Bounds from closed walks for the mass-imbalanced Hubbard model on a chain with four-rings and four sites per cell at n = 1

Spin-½ electrons move on an infinite one-dimensional lattice with sites A, B, C and D in each cell. Each cell's bonds, with the far end's cell offset in brackets, are of five types:
  α: A–B, with t↑ = 1, t↓ = 0.8
  β: A–D, B–C(1), with t↑ = 1, t↓ = 0.8
  γ: C–D, with t↑ = 1, t↓ = 0.8
  δ: D–C(1), with t↑ = 1, t↓ = 0.8
  ζ: B–C, A–D(1), with t↑ = 0.5, t↓ = 0.4
Coordination numbers are 3 for A and B, and 4 for C and D.

  H = Σ_bonds [−t↑ T↑_ij − t↓ T↓_ij] + Σ_sites U d_i,

with T↑_ij = c†_i↑ c_j↑ + h.c., T↓_ij = c†_i↓ c_j↓ + h.c., n_i = n_i↑ + n_i↓ and d_i = n_i↑ n_i↓. Here U = 3. There is n = 1 electron per site, with any magnetization, and e is the ground-state energy per site. What do closed walks prove about e and ⟨d⟩?

Bounds are rounded outwards (lower ones down, upper ones up), and a tiny safety margin can shift even round values. Gaps come from the printed bounds, as does the percentage after “at least”, which is rounded down.

The Langer–Mattis bound. The lattice is bipartite, with A and C on one side and B and D on the other, so averaging over particle–hole conjugation makes every ⟨n_iσ⟩ = ½. Then b_iσ = (2n_i,−σ − 1)c_iσ has {b, b†} = 1 and ⟨{c, b†}⟩ = 0, so c and b obey Pauli's principle as two orbitals would. Since d = (c†b + b†c)/4 + n_σ/2, H is quadratic in them apart from U/4 per site, and a level ε of the spin-up hopping matrix gives the block [[ε, 5/12], [5/12, 0]] for spin up and 0.8 times that for spin down, with U shared in the ratio of the hoppings. Filling the negative levels gives
  e ≥ 0.75 − avg √(0.81ε² + 0.5625),
where avg is the mean over that matrix's spectrum. The Fermi sea of the mean hopping in a staggered magnetic field ±Δ has ⟨d_i⟩ = ¼ − m_i², m_i being its staggered shift of ⟨n_i↑⟩. With |U|m² ≥ 2Δm − Δ²/|U|,
  e ≤ 0.75 + Δ²/3 − avg √(0.81ε² + Δ²).

At wave number k the levels solve ε⁴ − (5.5 + 4 cos k)ε² + 0.0625 = 0. Let w count the walks of j steps to each site, weighted by the product of their t. Then Σw², averaged over the start, is M_2j = avg ε^2j.
  From A (and likewise B), by j:
    1: 1 on B, D; 0.5 on D(1). Σw² = 2.25.
    2: 2.5 on C(1); 2.25 on A; 1.5 on C; 0.5 on A(−1), A(1), C(2). Σw² = 14.3125.
    3: 6.5 on D; 5.5 on B; 4.625 on D(1); 2.25 on B(1); 2 on B(−1), D(−1); 0.75 on D(2); 0.25 on B(2). Σw² ≈ 107.58.
    4: 17.75 on C(1); 14.3125 on A; 13.25 on C; 7.75 on C(2); 7.25 on A(−1), A(1); 3 on C(−1); 1 on A(−2), A(2), C(3). Σw² ≈ 872.66.
  From C (and likewise D), by j:
    1: 1 on B(−1), D(−1), D; 0.5 on B. Σw² = 3.25.
    2: 3.25 on C; 2.5 on A(−1); 1.5 on C(−1), A, C(1); 0.5 on A(−2). Σw² = 23.8125.
    3: 7.5 on D(−1), D; 6.5 on B(−1); 4.625 on B; 2.25 on D(1); 2 on B(−2), D(−2); 0.75 on B(1). Σw² ≈ 189.77.
    4: 23.8125 on C; 17.75 on A(−1); 14.75 on C(−1), C(1); 13.25 on A; 7.75 on A(−2); 3 on C(−2), A(1), C(2); 1 on A(−3). Σw² ≈ 1580.8.
Carried on to j = 6, this gives M_2 = (2 × 2.25 + 2 × 3.25)/4 = 2.75, M_4 = (2 × 14.3125 + 2 × 23.8125)/4 = 19.0625, M_6 ≈ 148.67, M_8 ≈ 1226.8, M_10 ≈ 10445 and M_12 ≈ 90703. Numbers marked ≈ are rounded from exact fractions, which the later steps use.

In x = ε², the square root has negative even derivatives and positive odd ones. So Gauss's quadrature overestimates its mean, and Radau's, with an extra node at x = 0, underestimates it.
  One Gauss node, at M_2: e ≥ 0.75 − √(0.81 × 2.75 + 0.5625) ≥ −0.9204.
  One Radau node, at M_4/M_2 = 305/44 with weight M_2²/M_4 = 121/305, and Δ = 1.2: 0.75 + 0.48 − (184/305) × 1.2 − (121/305)√(0.81 × 305/44 + 1.44) gives e ≤ −0.5476.
More nodes are zeros of the orthogonal polynomials P_(j+1) = εP_j − a_j P_(j−1), with a_j = 2.75, 46/11, 1455/1012, 116996/33465, ≈1.3735, ≈3.7366. An equation with ≈ has rounded coefficients, and the nodes solve the exact one. Each sum is of weight × square root, and its bound is certified from unrounded values.
  Gauss, to M_6: 368x² − 3080x + 1455 = 0 at 0.50258 and 7.86698; 0.69483 × 0.98468 + 0.30517 × 2.63339 ≈ 1.48782, so e ≥ −0.7379.
  Radau, to M_8, Δ = 1.13: 23280x² − 276232x + 656215 = 0 at 3.28510 and 8.58053; 0.51866 × 1.13000 + 0.26063 × 1.98440 + 0.22071 × 2.86830 ≈ 1.73634, so e ≤ −0.5607.
  Gauss, to M_10: x³ − 13.239x² + 39.683x − 5.4304 ≈ 0 at 0.14365, 4.29591 and 8.79953; 0.58017 × 0.82393 + 0.22819 × 2.01052 + 0.19164 × 2.77311 ≈ 1.46824, so e ≥ −0.7183.
  Radau, to M_12, Δ = 1.13: x³ − 16.976x² + 84.02x − 110.76 ≈ 0 at 2.09679, 5.85104 and 9.02787; 0.49323 × 1.13000 + 0.18886 × 1.72491 + 0.16244 × 2.45280 + 0.15547 × 2.93078 ≈ 1.73720, so e ≤ −0.5615.
Walks of 16 steps give −0.7153 ≤ e ≤ −0.5616, and of 24 or 32 steps give −0.7148 ≤ e ≤ −0.5616, in <0.1 s. By Radau's rule the lower formula is at most −0.7147.

Anderson's bound instead spreads one cell of H − μN over equivalent terms of an operator h on the sites A0 B0 C0 D0 C1 D1, numbered from 1, and takes its lowest level over all particle numbers. Sites are named by position, so B1 is site B of cell 1. The best weights, at μ = 1.5, round to
  h = −0.8 T↓_12 − 1.6(T↓_14 + T↓_25)/2 − 0.8(T↓_34 + T↓_56)/2 − 0.8 T↓_45 − 0.8(T↓_16 + T↓_23)/2 − T↑_12 − 2(T↑_14 + T↑_25)/2 − (T↑_34 + T↑_56)/2 − T↑_45 − (T↑_16 + T↑_23)/2 + 6(d_1 + d_2)/2 + 1.08(d_3 + d_6)/2 + 4.92(d_4 + d_5)/2 − 3(n_1 + n_2)/2 − 0.54(n_3 + n_6)/2 − 2.46(n_4 + n_5)/2.
With 0, 1, 2, … electrons the lowest levels are about 0.00, −3.53, −6.19, −7.10, −8.01, −8.45, −8.717, −8.45, −8.01, −7.10, −6.19, −3.53, 0.00. The proved minimum gives e ≥ [−8.7171 + 1.5 × 4]/4 ≥ −0.6793.
Below, U varies, and the best bounds' gap is relative to |upper bound|.
U | Langer–Mattis | cluster | upper bound | gap
0.75 | −0.9399 | −0.9658 | −0.8924 | 5.3%
1.5 | −0.8526 | −0.8544 | −0.7618 | 12%
3 | −0.7148 | −0.6793 | −0.5616 | 21%
6 | −0.5254 | −0.4564 | −0.3404 | 34%
12 | −0.3275 | −0.2581 | −0.1813 | 42%
The cluster is better at U = 3, 6 and 12. At large U the two formulas tend to −4.455/|U| and −2.2275/|U|.

At U = 3, a matrix-product state of bond dimension 100 improves the upper bound to −0.6055, so at least 28% of the gap between the two 32-step bounds lies on the upper side. Thus −0.6793 ≤ e ≤ −0.6055. The lower bound comes from the cluster, as worked above. Since e is concave in U with slope ⟨d⟩, the chord to U = 6 gives ⟨d⟩ ≥ (−0.4564 + 0.6055)/3 ≥ 0.049, and that to U = 0.75 gives ⟨d⟩ ≤ (−0.6055 + 0.9399)/2.25 ≤ 0.149. Uncertified, the lower formula's slope is 0.080, and the best trial state has 0.095.